Quantum Max Cut on a graph with 7 vertices and 10 edges

On 7 qubits, hᵢⱼ = (1 − SWAPᵢⱼ)/2 projects on a singlet. Bound the top eigenvalue λ of Σ hᵢⱼ over the 10 edges 1–2, 1–7, 2–3, 3–4, 4–5, 4–6, 4–7, 5–6, 5–7, 6–7.

Bounds are rounded outwards (lower ones down, upper ones up). Percentages come from the printed bounds, and the share of λ that the matching achieves is rounded down.

Any state's score bounds λ from below. A maximum cut, {1,3,5,6} | {2,4,7}, misses 4–7, 5–6, and scores 8/2 as a product state. Singlets on the matching 2–3, 4–6, 5–7 leave 1/4 on the other edges, and score 3 + 7/4 = 4.75.

From above, a star of d edges has Σh ≤ (d+1)/2, so the positive parts of 2⟨h⟩ − 1 form a fractional matching. Its dual, yᵢ + yⱼ ≥ 1 with y = 1/2 on every vertex, gives λ ≤ (10 + 3.5)/2 = 6.75.

Squares of Hermitian operators are nonnegative, and expand by h² = h and {hᵢⱼ, hᵢₖ} = (hᵢⱼ + hᵢₖ − hⱼₖ)/2. Images are under the 4 symmetries generated by (5 6) and (1 3)(4 7).
  (3 − 2(h₁₂ + h₁₇))² = 9 − 6(h₁₂ + h₁₇) − 2h₂₇, weight 10, 2 images
  (3 − 2(h₁₂ + h₂₃))² = 9 − 6(h₁₂ + h₂₃) − 2h₁₃, weight 7
  (8 − 3h₁₇ − 4(h₄₇ + h₅₇ + h₆₇))² = 64 − 21h₁₇ − 26(h₄₇ + h₅₇ + h₆₇) − 6(h₁₄ + h₁₅ + h₁₆) − 8(h₄₅ + h₄₆ + h₅₆), weight 2, 2 images
  (3 − 2(h₄₅ + h₄₆ + h₅₆))² = 9 − 6(h₄₅ + h₄₆ + h₅₆), weight 6, 2 images
The weighted sum is ≥ 0, with constant 2×10×9 + 7×9 + 2×2×64 + 2×6×9 = 607. Dropping non-edges, each coefficient of −h should reach 104:
  1–2, 2–3: 10×6 + 7×6 = 102, short by 2 each
  1–7, 3–4: 10×6 + 2×21 = 102, short by 2 each
  4–5, 4–6, 5–7, 6–7: 2×8 + 2×26 + 6×6 = 104
  4–7: 2×2×26 = 104
  5–6: 2×2×8 + 2×6×6 = 104
Since h ≤ 1, λ ≤ (607 + 8)/104 < 5.9135.

Diagonalization certifies 5.38269 ≤ λ ≤ 5.38270. Measured from the lower end, the stars are 25% off and these squares 9.9%. At level k of a hierarchy, a semidefinite program finds the best sum of squares of degree-k polynomials in Paulis or swaps:
  Pauli level 1 (10 moments): λ ≤ 7.0001, 30% off
  swap level 1 (47 moments): λ ≤ 5.5011, 2.2% off
  Pauli level 2 (47 moments): λ ≤ 5.4170, 0.64% off
  swap level 2 (81 moments, 0.5 s): λ ≤ 5.38270, <0.001% off

Uncertified ⟨h⟩ at swap level 1 (in brackets, the top eigenstate), for one edge of each symmetry class: 0.70 (0.71) on 1–2, 0.70 (0.63) on 1–7, 0.55 (0.66) on 4–5, 0.20 (0.05) on 4–7, 0.33 (0.00) on 5–6. The relaxation puts 7.599 on the 21 pairs within {1…7}, where a total spin ≥ 1/2 allows (7 − 1)(7 + 3)/8 = 7.5. That constraint alone gives 5.4781, closing 19% of the gap.

Total spin 7/2 scores 0. For each lower total spin S, the top eigenvalue, and its bound from swap level 1 with ⟨hS²⟩ = S(S+1)⟨h⟩ imposed:
  S = 5/2, irrep [6,1], dimension 7 − 1 = 6: x/2 ≈ 2.651, where x² − 7x + 9 = 0; bound 2.652
  S = 3/2, irrep [5,2], dimension 21 − 7 = 14: 4.398; bound 4.467
  S = 1/2, irrep [4,3], dimension 35 − 21 = 14: 5.383; bound 5.464
Only S = 1/2 has a bound reaching λ.

By the printed squares alone, the matching achieves 4.75/5.9135 ≥ 80.3% of λ.